Seven quantum particles joined as a network of 15 bonds: bounds from springs

Seven distinguishable particles of mass 1, except that number 6 has mass 4, move in the three-dimensional continuum at zero total momentum. They are bonded along 14, 15, 17, 24, 25, 26, 34, 35, 36, 45, 46, 47, 56, 57, 67, and H = Σpᵢ²/2mᵢ + Σ_bonds v(r), with ħ = 1. Bound the ground-state energy E for v = √r and v = r.

Bounds are rounded outwards (lower ones down, upper ones up), and the constants in their formulas in the safe direction. Percentages come from the printed numbers.

If the kinetic energy is at least Σap², with each p conjugate to its bond, then E is at least the sum of the lowest levels e(a) of ap² + v. The naive split divides each particle's 1/2m equally among its bonds. Any springs kr²/2 on the bonds give a split that wastes nothing: if their ground state has ⟨r²⟩ = (3/2)D on a bond, then a = kD²/2 and p = Σₗ⟨rₗ·r⟩pₗ/⟨r²⟩ (optimized Hall–Post). In the tables D, a and e are rounded down in turn, and sums count each bond of a row. For k = 1 the normal modes' z = ω² solve (z − 3)(z − 7)(4z⁴ − 65z³ + 366z² − 843z + 670) = 0, and are 1.82, 2.87, 3, 4.62, 6.94, 7, so Σω = ΣD ≈ 12.20.
bonds | naive a | D | a
14, 15 | 1/6 + 1/12 = 1/4 | 0.90876 | 0.41292
17 | 1/6 + 1/8 = 7/24 | 0.95509 | 0.45609
24, 25, 34, 35 | 1/6 + 1/12 = 1/4 | 0.90760 | 0.41186
26, 36 | 1/6 + 1/40 = 23/120 | 0.73798 | 0.27230
45 | 1/12 + 1/12 = 1/6 | 0.75592 | 0.28570
46, 56 | 1/12 + 1/40 = 13/120 | 0.59967 | 0.17980
47, 57 | 1/12 + 1/8 = 5/24 | 0.84068 | 0.35337
67 | 1/40 + 1/8 = 3/20 | 0.68916 | 0.23747

For v = √r, scaling gives e(a) ≥ 1.83339 a^(1/5). The best springs obey k ∝ 1/D^(3/4), solved by iteration (0.07 s) and rounded.
bond | naive e | e at k = 1 | tuned k | D | a | e
14 (×2) | 1.389 | 1.53613 | 0.68 | 1.08404 | 0.39954 | 1.52604
17 | 1.432 | 1.56698 | 0.65 | 1.14701 | 0.42758 | 1.54688
24 (×4) | 1.389 | 1.53534 | 0.7 | 1.04911 | 0.38522 | 1.51494
26 (×2) | 1.317 | 1.41339 | 0.83 | 0.83067 | 0.28635 | 1.42769
45 | 1.281 | 1.42704 | 0.81 | 0.85670 | 0.29724 | 1.43838
46 (×2) | 1.175 | 1.30080 | 1 | 0.65130 | 0.21209 | 1.34449
47 (×2) | 1.339 | 1.48902 | 0.75 | 0.96006 | 0.34564 | 1.48244
67 | 1.254 | 1.37523 | 0.89 | 0.75996 | 0.25700 | 1.39714
Summing over bonds gives E ≥ 19.963 (naive), 21.98929 (k = 1) and 22.00348 (tuned k). Parabolas α + 0.34 kr²/2 that touch v lie above it, so envelope theory gives Σα + (3/2)Σω ≤ 13.967 + 15.974 × √0.34, and E ≤ 23.282. A Gaussian with variances sD has ⟨H⟩ ≤ 3.9935/s + 18.136 s^(1/4), so E ≤ 22.102 at s = 0.903. Write it as exp(−ρ²/4s). Any function of this hyperradius ρ sees at most −0.88745∇² + 8.8979 √ρ in 18 dimensions, the operator that reproduces those terms, so E ≤ 22.082.
Thus 22.00348 ≤ E ≤ 22.082. Relative to the best upper bound, the three splits fall short by 9.6%, 0.42% and 0.36%, and the envelope misses by 5.4%. Tuning the springs closes 15% of the gap left at k = 1.

For v = r, scaling gives e(a) ≥ 2.3381 a^(1/3). The best springs obey k ∝ 1/√D, solved by iteration (0.06 s) and rounded.
bond | naive e | e at k = 1 | tuned k | D | a | e
14 (×2) | 1.472 | 1.74107 | 0.79 | 1.01271 | 0.40510 | 1.73001
17 | 1.550 | 1.79975 | 0.77 | 1.06901 | 0.43997 | 1.77829
24 (×4) | 1.472 | 1.73958 | 0.8 | 0.99420 | 0.39537 | 1.71605
26 (×2) | 1.348 | 1.51546 | 0.89 | 0.79461 | 0.28097 | 1.53138
45 | 1.286 | 1.53992 | 0.88 | 0.81786 | 0.29431 | 1.55524
46 (×2) | 1.114 | 1.31965 | 1 | 0.63183 | 0.19960 | 1.36641
47 (×2) | 1.386 | 1.65300 | 0.83 | 0.91485 | 0.34733 | 1.64352
67 | 1.242 | 1.44788 | 0.93 | 0.73314 | 0.24993 | 1.47277
Summing over bonds gives E ≥ 20.606 (naive), 24.20423 (k = 1) and 24.21314 (tuned k). Parabolas α + 1.04 kr²/2 that touch v lie above it, so envelope theory gives Σα + (3/2)Σω ≤ 8.510 + 16.805 × √1.04, and E ≤ 25.648. A Gaussian with variances sD has ⟨H⟩ ≤ 4.2012/s + 22.471 √s, so E ≤ 24.284 at s = 0.519. Functions of its hyperradius see at most −0.93360∇² + 5.3706 ρ in 18 dimensions, so E ≤ 24.269.
Thus 24.21314 ≤ E ≤ 24.269. Relative to the best upper bound, the three splits fall short by 15%, 0.27% and 0.23%, and the envelope misses by 5.7%. Tuning the springs closes 14% of the gap left at k = 1.